Three electrons on a ring with a sideways force

Three electrons (ħ = m = 1) move in the continuum on a ring of circumference 16, with −8 ≤ x ≤ 8, in the potential v(x) = −2 cos(πx/8). They have the softened Coulomb repulsion w(r) = 0.5/√(r² + 0.25) along the chord r = (16/π)|sin(πΔx/16)|. E is the lowest doublet without flux. What does a flux Φ of half a quantum do?

Bounds, including those on w and one-electron levels, are rounded outwards (lower ones down, upper ones up). Gaps come from the printed numbers.

The lowest one-electron levels are:
Φ | orbital | free wavenumber | energy to first order in v | certified at least
0 | 1 | 0 | 0 + 0 | −1.728
0 | 2, 3 | ±(1/8)π | 0.077 + 0 ± 0 | −1.192, −0.678
0 | 4, 5 | ±(1/4)π | 0.308 + 0 ± 0 | −0.186, 0.281
½ | 1, 2 | ±(1/16)π | 0.019 + 0 ± 1.000 | −1.728, −1.192
½ | 3, 4 | ±(3/16)π | 0.173 + 0 ± 0 | −0.678, −0.186
Dropping w gives E ≥ −2 × 1.728 − 1.192 = −4.648, and w ≥ w(16/π) ≥ 0.097 for each of three pairs raises that to −4.357.

A preliminary trial state gives E ≤ −3.52. Bazley's inequality w ≥ P[P(w + c)⁻¹P]⁻¹P − c holds for any projection P and shift c > 0. If P keeps the orbital products with energy under the cutoff −3.52 + 3c, all others stay at or above −3.52, and a finite matrix gives the bound. Projected singly, the pairs in the orbitals (1,1,2), even or odd under exchange, would trade means for harmonic means:
pair | number | ⟨w⟩ | 1/⟨1/(w + 0.2)⟩ − 0.2
(1,1) even | 1 | 0.534 | 0.445
(1,2) odd | 1.5 | 0.400 − 0.129 ≈ 0.271 | 0.246
(1,2) even | 0.5 | 0.400 + 0.129 ≈ 0.529 | 0.440
First order is about −4.648 + 0.534 + 1.5 × 0.271 + 0.5 × 0.529 ≈ −3.443. The cutoff −2.92 keeps eleven doublets and gives −3.574. The best trial state's main configurations in the first eight orbitals have these uncertified weights.
orbitals | energy | in that matrix's lowest state | in the best trial state
(1,1,2) | −2 × 1.728 − 1.192 = −4.648 | 0.9500 | 0.9296
(1,2,3) | −1.728 − 1.192 − 0.678 = −3.598 | 0.0322 | 0.0419
(1,1,4) | −2 × 1.728 − 0.186 = −3.642 | 0.0178 | 0.0232
(2,3,3) | −1.192 − 2 × 0.678 = −2.548 | left out | 0.0013
(2,2,4) | −2 × 1.192 − 0.186 = −2.570 | left out | 0.0010
(1,2,5) | −1.728 − 1.192 + 0.281 = −2.639 | left out | 0.0007
(2,3,5) | −1.192 − 0.678 + 0.281 = −1.589 | left out | 0.0003
all others | – | under 0.0005 | 0.0020

Rayleigh–Ritz gives upper bounds, and gaps are relative to w's effect, 1.13.
c | cutoff | states | lower | upper | gap | time
0.2 | −2.92 | 11 | −3.574 | −3.509 | 5.8% | 30 ms
0.5 | −2.02 | 27 | −3.543 | −3.516 | 2.4% | 40 ms
1 | −0.52 | 80 | −3.5290 | −3.5208 | 0.73% | 50 ms
2 | 2.48 | 350 | −3.5245 | −3.5221 | 0.21% | 0.13 s
3 | 5.48 | 896 | −3.52337 | −3.52252 | 0.075% | 0.60 s
So −3.52337 ≤ E ≤ −3.52252. The trial state has ⟨Σw⟩ ≈ 1.04 and largest natural occupations 1.978, 1.000, 0.019, 0.003.

The same method encloses the other states.
state | bound without w | main orbitals and weight | lower | upper | minus E
lowest quartet at Φ = 0 | −3.598 | (1,2,3), 98% | −2.853815 | −2.853744 | [0.668705, 0.669626]
lowest doublet at Φ = ½ | −4.648 | (1,1,2), 93% | −3.52336 | −3.52253 | [−0.00084, 0.00084]
lowest quartet at Φ = ½ | −3.598 | (1,2,3), 98% | −2.853816 | −2.853743 | [0.668704, 0.669627]
These enclosures do not resolve the ground state's shift. The ground state is a doublet at both fluxes.

Other repulsions give:
w | ground state at Φ = 0 | at Φ = ½ | shift
0.05/√(r² + 0.25) | doublet [−4.52667, −4.52664] | doublet [−4.52667, −4.52664] | [−0.00003, 0.00003]
0.125/√(r² + 0.25) | doublet [−4.35042, −4.35010] | doublet [−4.35041, −4.35010] | [−0.00031, 0.00032]
0.25/√(r² + 0.25) | doublet [−4.06493, −4.06397] | doublet [−4.06493, −4.06397] | [−0.00096, 0.00096]
0.75/√(r² + 0.25) | doublet [−3.0235, −3.0205] | doublet [−3.0235, −3.0205] | [−0.0030, 0.0030]